Closed-walk bounds for the Kitaev model on a partly bond-decorated square-octagon lattice, K = (3, 1)

Spins 1/2, with their three Pauli matrices Γ, sit on the infinite square-octagon lattice with an extra site on each bond of one kind. Its 2D cell has six sites (A1 to A4, B1, B2), and B2(−1,0) is B2 shifted by (−1,0) cells. Each cell's eight bonds form two symmetry classes:
class 1, K₁ = 3: A1–A2, A1–A3, A2–A4, A3–A4 (original bonds, making squares)
class 2, K₂ = 1: A1–B1, A2–B2, A3–B2(−1,0), A4–B1(0,1) (making three-site paths)
A site uses a different Γ for each of its bonds in H = Σ K ΓᵢΓⱼ. Bound the ground-state energy per site, e, without assuming a flux sector.

Bounds are rounded outwards (lower ones down, upper ones up). Gaps come from the printed bounds.

Kitaev's mapping turns H into free Majorana fermions with conserved bond signs uᵢⱼ = −uⱼᵢ = ±1. For the best signs, e = −⟨|ε|⟩/2, averaged over the eigenvalues ε of Mᵢⱼ = iKuᵢⱼ. Row sums show |ε| ≤ 7. The moments μₙ = ⟨εⁿ⟩ count closed walks, and odd loops cancel against their reverses. Let w₁ be the mean product of iu around these loops, from −1 (π flux) to 1:
w₁: A1–A2–A4–A3, one square a cell
With ΣK² = 19 at A1 and 2 at B1,
  μ₂ = 40/3
  μ₄ = 1124/3 + 108w₁
  μ₆ = 35548/3 + 6480w₁
  μ₈ = 1209632/3 + 294624w₁

Cauchy–Schwarz gives e ≥ −√μ₂/2 ≥ −1.8258. An even polynomial that touches t = |ε| from above at 3/2 and 5 uses more:
  44775 + 26191t² − 992t⁴ + 16t⁶ − 65910t = (2t − 3)²(t − 5)²(199 + 52t + 4t²) ≥ 0.
Averaging gives 65910⟨|ε|⟩ ≤ 635725/3 − 3456w₁, which is at most 646093/3, at w₁ = −1. So e ≥ −646093/395460 > −1.6338.

For a trial sector, take u = 1 along each bond as listed, but −1 on A1–A3, repeated in every cell. Then w₁ = −1, and this sector has μ₄ = 800/3 and μ₆ = 16108/3. Hölder's inequality gives e ≤ −√(μ₂³/μ₄)/2 ≤ −1.4907, and polynomials under |ε| of degree 8, 12, 16, 20 and 60 give −1.4960, −1.5264, −1.5331, −1.5332 and −1.5361. An uncertified band sum is −1.5363.

Any even polynomial above |ε| on [0, 7] bounds e from below once every loop is given its worst flux. A linear program picks one of each degree, and Sturm's theorem checks it. An entry keeps the bound of an earlier polynomial, of the same or a lower degree, where that is higher. The last two columns describe the uncertified optimum, and like the gap they use the loop relations.
degree | loop types | e ≥ | with loop relations | relative gap to −1.5361 | touches at t | w₁
2 | 0 | −1.8258 | −1.8258 | 19% | 3.7 | –
4 | 1 | −1.7674 | −1.7674 | 15% | 3.3, 7.0 | −1
6 | 1 | −1.6261 | −1.6261 | 5.9% | 1.6, 4.9 | −0.77
8 | 1 | −1.5773 | −1.5773 | 2.7% | 0.9, 4.6, 7.0 | −0.80
10 | 1 | −1.5443 | −1.5443 | 0.53% | 0.4, 4.5, 5.8 | −0.98
12 | 3 | −1.5443 | −1.5414 | 0.35% | 0.4, 4.5, 5.6, 7.0 | −0.97
14 | 4 | −1.5408 | −1.5384 | 0.15% | 0.3, 4.3, 4.6, 6.1 | −1
16 | 6 | −1.5388 | −1.5384 | 0.15% | 0.3, 4.3, 4.6, 5.9, 7.0 | −1
18 | 8 | −1.5388 | −1.5384 | 0.15% | 0.3, 2.5, 4.3, 4.6, 6.1 | −1
20 | 15 | −1.5385 | −1.5384 | 0.15% | 0.3, 2.0, 4.3, 4.6, 6.1 | −1
The 158 loop relations at degree 20 are the linear inequalities that follow when two loops' signs fix that of a third.

The best lower bound is the table's entry for degree 14 with loop relations, from a separate polynomial that isn't printed. So −1.5384 ≤ e ≤ −1.5361. At degree 20 with the loop relations, w₁ ≥ −0.94 would force e ≥ −1.5355, so over 97% of those squares have π flux.